Density-matrix bounds for HGeCH as the orbital space grows

The model geometry is planar Cs, with these bond lengths in Å: Ge–C 1.71; C–H1 1.09; Ge–H2 1.53. Angles: H1–C–Ge 148°, H2–Ge–C 127°. Dihedral: H1–C–Ge–H2 180°. H(M) is the Coulomb Hamiltonian of 10 electrons in the 5 highest filled orbitals of restricted Hartree–Fock/cc-pVDZ and the first M − 5 of their MP2 natural virtual orbitals, with 15 inner orbitals (11 a′, 4 a″) kept full. This finite model is defined by its integrals in double precision, and its lower bounds say nothing about the continuum.

Orbitals (Cs labels; main atomic weights; outer means beyond the valence shells):
1 (a′): σ(Ge–C, C–H1); C 2s 56%, Ge 4s 17%
2 (a′): σ(Ge–C, C–H, Ge–H); C 2p 32%, Ge 4s 31%, H1 1s 16%
3 (a′): σ(Ge–C, C–H, Ge–H); H2 1s 31%, Ge 4p 29%, C 2p 26%
4 (a″): π(Ge–C); C 2p 67%, Ge 4p 32%
5 (a′): in-plane π(Ge–C); Ge 4p 51%, C 2p 27%
6 (a′): in-plane π*(Ge–C); C 2p 63%, Ge 4p 24%
7 (a″): π*(Ge–C); Ge 4p 64%, C 2p 33%
8 (a′): σ*(Ge–C); Ge 4p 30%, Ge 4s 26%, C 2p 16%
9 (a′): σ*(C–H1); H1 1s 55%, C 2p 21%
10 (a′): σ*(Ge–H2); Ge 4p 45%, H2 1s 30%, non-valence 14%
11 (a″): outer

E(M) is its lowest singlet eigenvalue, in millihartree (mEh) from the Hartree–Fock determinant Φ, at −2114.2033 hartree. How tight are the lower bounds at M = 6, 7, 8, 9, 10 and 11, and does a bound for one space hold in the next?

Energy bounds are rounded outwards (lower ones down, upper ones up), and the tabulated MP2, CCSD and CCSD(T) energies towards E. The gaps and percentages that follow come from the printed numbers, and are rounded up where marked ≤.

⟨H⟩ is linear in the one- and two-electron density matrices (the moments), so its minimum under conditions that every state obeys is a lower bound, here certified in interval arithmetic. The minimizing moments are called the optimum. With annihilators a, occupations n = a†a and their total N, ⟨B†B⟩ ≥ 0 for any linear combination B of monomials aa (D), a†a† (Q) or a†a (G). For aaa (T1) or a†aa (T2), the three-electron terms cancel in ⟨B†B + BB†⟩ ≥ 0. The moments are spin-invariant, and obey the sum rules ⟨X(N − 10)⟩ = ⟨XS_z⟩ = 0 for X = 1 or a†a.

The MP2 occupations of orbitals 6 to 11 are 0.082, 0.068, 0.027, 0.017, 0.013, 0.0085. Full CI gives the trial states Ψ, which are numerically exact.
M | determinants | totally symmetric singlet functions | distinct moments | E ≤
6 | C(6,5)² = 36 | 16 | 237 | −31.7266
7 | C(7,5)² = 441 | 106 | 365 | −75.041
8 | C(8,5)² = 3,136 | 616 | 616 | −101.674
9 | C(9,5)² = 15,876 | 2,744 | 990 | −122.87
10 | C(10,5)² = 63,504 | 9,996 | 1,526 | −138.53
11 | C(11,5)² = 213,444 | 30,744 | 2,041 | −148.30

Lower bounds, each with its gap over the correlation energy −E(M) and its seconds (– was not run):
M | DQ | DQG | DQG+T1 | DQG+T1+T2
6 | −31.7267 (≤ 0.00032%, 0.03) | −31.7267 (≤ 0.00032%, 0.06) | −31.7267 (≤ 0.00032%, 0.09) | −31.7267 (≤ 0.00032%, 0.5)
7 | −262.4 (250%, 0.06) | −79.27 (5.6%, 0.2) | −77.62 (3.4%, 0.2) | −75.620 (0.77%, 1.9)
8 | −554 (445%, 0.2) | −112.09 (10%, 0.3) | −107.61 (5.8%, 0.8) | −102.575 (0.89%, 5.6)
9 | −844 (587%, 0.3) | −146.5 (19%, 0.6) | −132.84 (8.1%, 1.9) | –
10 | −2050 (1380%, 2.0) | −174.6 (26%, 2.1) | −153.12 (11%, 6.5) | –
11 | −2063 (1291%, 4.5) | −191.1 (29%, 6.8) | −168.09 (13%, 9.3) | –
At M = 6 there are only two holes, for which Q is exact.

At M = 7 (moments are uncertified), the DQG optimum violates T1, for example on orbitals 4 [π(Ge–C)], 5 [in-plane π(Ge–C)], 6 [in-plane π*(Ge–C)] and 7 [π*(Ge–C)]. Take B₁ = a₇↑a₆↓a₆↑, B₂ = a₆↓a₆↑a₄↑ and B₃ = a₇↑a₆↑a₅↓ (braces are anticommutators).
rounded mean of | Ψ | DQG
{B₁†, B₁} = n₆↑n₆↓n₇↑ + (1−n₆↑)(1−n₆↓)(1−n₇↑) = 1 − n₆↑ − n₆↓ − n₇↑ + n₆↑n₆↓ + n₆↑n₇↑ + n₆↓n₇↑ | 0.8798 | 0.8783
{B₂†, B₂} = n₄↑n₆↑n₆↓ + (1−n₄↑)(1−n₆↑)(1−n₆↓) | 0.0705 | 0.0805
{B₃†, B₃} = n₅↓n₆↑n₇↑ + (1−n₅↓)(1−n₆↑)(1−n₇↑) | 0.0121 | 0.0088
{B₁†, B₂} = [n₆↑n₆↓ − (1−n₆↑)(1−n₆↓)]a†₇↑a₄↑ = −(1 − n₆↑ − n₆↓)a†₇↑a₄↑ | −0.0381 | −0.0300
{B₁†, B₃} = −[n₆↑n₇↑ − (1−n₆↑)(1−n₇↑)]a†₆↓a₅↓ = (1 − n₆↑ − n₇↑)a†₆↓a₅↓ | −0.0752 | −0.0719
{B₂†, B₃} = [n₆↑ + (1−n₆↑)]a†₄↑a†₆↓a₇↑a₅↓ = a†₄↑a†₆↓a₇↑a₅↓ | −0.0148 | −0.0214
For B = B₁ + 2B₂ + 8B₃, the last column gives ⟨B†B + BB†⟩ = 0.8783 + 4×0.0805 + 64×0.0088 − 4×0.0300 − 16×0.0719 − 32×0.0214 = −0.1917, against 0.1070 in Ψ. Alone, this 3×3 block gives E ≥ −78.94, closing 7.8% of the gap.

At M = 7, the DQG optimum violates T2, for example on orbitals 4 [π(Ge–C)], 5 [in-plane π(Ge–C)] and 7 [π*(Ge–C)]. Take B₁ = a†₅↓a₅↑a₄↑ and B₂ = a†₇↓a₇↑a₄↑.
rounded mean of | Ψ | DQG
{B₁†, B₁} = n₄↑n₅↑(1−n₅↓) + (1−n₄↑)(1−n₅↑)n₅↓ = n₅↓ + n₄↑n₅↑ − n₄↑n₅↓ − n₅↑n₅↓ | 0.0135 | 0.0092
{B₂†, B₂} = n₄↑n₇↑(1−n₇↓) + (1−n₄↑)(1−n₇↑)n₇↓ | 0.0054 | 0.0025
{B₁†, B₂} = [n₄↑ + (1−n₄↑)]a†₅↑a†₇↓a₇↑a₅↓ = a†₅↑a†₇↓a₇↑a₅↓ | 0.0054 | 0.0081
In the last column the cross term's size exceeds the Cauchy–Schwarz limit √(0.0092×0.0025) = 0.0048. For B = B₁ − B₂, ⟨B†B + BB†⟩ = 0.0092 + 0.0025 − 2×0.0081 = −0.0045, against 0.0081 in Ψ. Alone, this 2×2 block gives E ≥ −79.15, closing 2.8% of the gap.

At M = 8, the DQG optimum violates T2, for example on orbitals 4 [π(Ge–C)], 6 [in-plane π*(Ge–C)] and 7 [π*(Ge–C)]. For B = a†₆↓a₇↑a₄↑, {B†, B} = n₄↑(1−n₆↓)n₇↑ + (1−n₄↑)n₆↓(1−n₇↑) = n₆↓ − n₄↑n₆↓ + n₄↑n₇↑ − n₆↓n₇↑ has the mean 0.0034 in Ψ, but −0.0016 in that optimum. Alone, this inequality gains next to nothing.

At M = 9, the DQG optimum violates T1, for example on orbitals 4 [π(Ge–C)] and 7 [π*(Ge–C)]. For B = a₇↑a₄↓a₄↑, {B†, B} = n₄↑n₄↓n₇↑ + (1−n₄↑)(1−n₄↓)(1−n₇↑) = 1 − n₄↑ − n₄↓ − n₇↑ + n₄↑n₄↓ + n₄↑n₇↑ + n₄↓n₇↑ has the mean 0.003 in Ψ, but −0.002 in that optimum. Alone, this inequality gains next to nothing.

The best bounds enclose the fall in E at each step. The last two columns name the first trial state that lies below the smaller space's lower bound.
step | at least | at most | undercuts DQG | undercuts DQ
6 → 7 | −31.7267 − (−75.041) = 43.3143 | −31.7266 − (−75.620) = 43.8934 | M = 7 | M = 7
7 → 8 | −75.620 − (−101.674) = 26.054 | −75.041 − (−102.575) = 27.534 | M = 8 | none here
8 → 9 | −102.575 − (−122.87) = 20.295 | −101.674 − (−132.84) = 31.166 | M = 9 | none here
9 → 10 | −132.84 − (−138.53) = 5.69 | −122.87 − (−153.12) = 30.25 | M = 11 | none here
10 → 11 | −153.12 − (−148.30) = −4.82, but 0 since the spaces are nested | −138.53 − (−168.09) = 29.56 | none here | none here
So a bound does not carry over: the best one for M = 6, 7, 8 or 9 is provably false in the next space.

Floating-point approximations, and the side of E(M) on which the bounds put them:
M | MP2 | CCSD | CCSD(T)
6 | −17.5 above | −31.7267 undecided | −31.7267 undecided
7 | −55.1 above | −72.6 above | −74.03 above
8 | −85.5 above | −98.6 above | −100.60 above
9 | −104.1 above | −119.3 above | −121.70 above
10 | −115.7 above | −133.9 above | −137.22 above
11 | −125.1 above | −143.3 above | −146.86 above
With all 31 virtual orbitals, MP2 gives −229.5.